21 free fermions in a polyomino of 15 squares

· · A · · ·
B C D E F G
H I J K L M
· N O · · ·

A to O are unit squares. Spinless fermions fill the lowest 21 levels λₙ of the continuum −∇² in their union, which has hard walls. Bound each level and the total energy. Which level is sin πx sin πy?

Bounds are rounded outwards (lower ones down, upper ones up). Gaps and percentages come from the printed bounds.

With area 15, the Li–Yau bound on the sum is 2π×21²/15 ≥ 184.7. Cutting the region into rectangles, and freeing each side that isn't entirely wall, lowers every level. A rectangle's levels are π² times the sum of (half-waves/length)² along x and y:

piece | size | hard on | levels/π²
A | 1×1 | left, right, top | 1 + (1/2)² = 5/4; too high: 1 + (3/2)² = 13/4
BH | 1×2 | left, bottom, top | (1/2)² + (1/2)² = 1/2; (1/2)² + 1 = 5/4; too high: (1/2)² + (3/2)² = 5/2
CDIJNO | 2×3 | bottom | 0 + (1/6)² = 1/36; 0 + (1/2)² = 1/4; (1/2)² + (1/6)² = 5/18; (1/2)² + (1/2)² = 1/2; 0 + (5/6)² = 25/36; (1/2)² + (5/6)² = 17/18; 1 + (1/6)² = 37/36; 1 + (1/2)² = 5/4; 0 + (7/6)² = 49/36; (1/2)² + (7/6)² = 29/18; 1 + (5/6)² = 61/36; too high: 0 + (3/2)² = 9/4
EFGKLM | 3×2 | right, bottom, top | (1/6)² + (1/2)² = 5/18; (1/2)² + (1/2)² = 1/2; (5/6)² + (1/2)² = 17/18; (1/6)² + 1 = 37/36; (1/2)² + 1 = 5/4; (7/6)² + (1/2)² = 29/18; (5/6)² + 1 = 61/36; too high: (1/6)² + (3/2)² = 41/18

Hard partitions raise every level:

piece | size | levels/π²
A | 1×1 | 1 + 1 = 2; too high: 1 + 2² = 5
BCDEFGHIJKLM | 6×2 | (1/6)² + (1/2)² = 5/18; (1/3)² + (1/2)² = 13/36; (1/2)² + (1/2)² = 1/2; (2/3)² + (1/2)² = 25/36; (5/6)² + (1/2)² = 17/18; (1/6)² + 1 = 37/36; (1/3)² + 1 = 10/9; (1/2)² + 1 = 5/4; 1 + (1/2)² = 5/4; (2/3)² + 1 = 13/9; (7/6)² + (1/2)² = 29/18; (5/6)² + 1 = 61/36; 1 + 1 = 2; (4/3)² + (1/2)² = 73/36; (1/6)² + (3/2)² = 41/18; (1/3)² + (3/2)² = 85/36; (7/6)² + 1 = 85/36; (1/2)² + (3/2)² = 5/2; (3/2)² + (1/2)² = 5/2; too high: (2/3)² + (3/2)² = 97/36
NO | 2×1 | (1/2)² + 1 = 5/4; 1 + 1 = 2; too high: (3/2)² + 1 = 13/4

Crouzeix–Raviart levels μₙ on triangles of diameter at most h give 1/λₙ ≤ 1/μₙ + (0.1893h)² (Liu). This proves λ₂₆ ≥ 27.3, which lets the Lehmann–Goerisch method turn 25 piecewise polynomial Ritz functions into lower bounds. Level by level, there are four lower bounds and two upper ones:

n | ≥ cut | ≥ enclosing 6×4 box | ≥ Liu | ≥ Lehmann | ≤ Ritz | ≤ partitioned
1 | 0.27 | 0.89 | 2.06 | 2.0843 | 2.0844 | 2.75
2 | 2.46 | 1.71 | 3.27 | 3.2878 | 3.2879 | 3.57
3 | 2.74 | 2.74 | 4.66 | 4.6961 | 4.6962 | 4.94
4 | 2.74 | 3.08 | 5.50 | 5.5455 | 5.5456 | 6.86
5 | 4.93 | 3.56 | 6.67 | 6.7360 | 6.7361 | 9.33
6 | 4.93 | 4.93 | 8.97 | 9.0758 | 9.0759 | 10.15
7 | 4.93 | 5.00 | 9.44 | 9.5624 | 9.5626 | 10.97
8 | 6.85 | 5.82 | 10.47 | 10.6039 | 10.6040 | 12.34
9 | 9.32 | 6.64 | 10.90 | 11.0107 | 11.0108 | 12.34
10 | 9.32 | 6.85 | 11.86 | 11.9900 | 11.9902 | 12.34
11 | 10.14 | 7.47 | 13.25 | 13.4327 | 13.4328 | 14.26
12 | 10.14 | 8.01 | 14.17 | 14.3868 | 14.3869 | 15.91
13 | 12.33 | 9.32 | 14.94 | 15.1621 | 15.1622 | 16.73
14 | 12.33 | 9.93 | 15.53 | 15.7565 | 15.7568 | 19.74
15 | 12.33 | 10.14 | 16.40 | 16.6964 | 16.6966 | 19.74
16 | 12.33 | 10.48 | 18.93 | 19.2652 | 19.2658 | 19.74
17 | 13.43 | 10.96 | 19.35 | 19.7391 | 19.7393 | 20.02
18 | 15.90 | 12.33 | 19.47 | 19.7931 | 19.7944 | 22.49
19 | 15.90 | 12.33 | 21.58 | 22.0939 | 22.0949 | 23.31
20 | 16.72 | 12.40 | 22.01 | 22.4526 | 22.4556 | 23.31
21 | 16.72 | 14.05 | 23.05 | 23.5021 | 23.5085 | 24.68

Below, bracketing sums the cut and partitioned columns, and the finer Liu row and the last row sum theirs. The other rows are separate runs. Rows with a polynomial degree use Lehmann–Goerisch and Ritz, on meshes that are plain or graded towards the re-entrant corners. Liu's totals are compared with the last upper bound.

method | size | total ≥ | total ≤ | gap/upper | time
bracketing | 4 and 3 pieces | 196 | 306 | 36% | –
Liu, h = 0.50 | 340 edges | 222.5 | – | 20% | 40 ms
Liu, h = 0.13 | 5680 edges | 272.4 | – | 1.6% | 0.5 s
degree 2 | 101 functions | no bound, as Ritz value 25 is 31.39 | 304.2 | – | 5 ms
degree 3 | 241 functions | 251 | 279 | 10% | 20 ms
degree 3, graded | 649 functions | 261 | 278 | 6.1% | 40 ms
degree 5, graded | 3021 functions | 276.873 | 276.888 | 0.0054% | 0.2 s

The function sin πx sin πy vanishes on every grid line, so 2π² = 19.739… is an exact level. Only the enclosure of λ₁₇ contains it, so it is that level, and simple. It has 15 nodal domains, where Courant's theorem allows 17.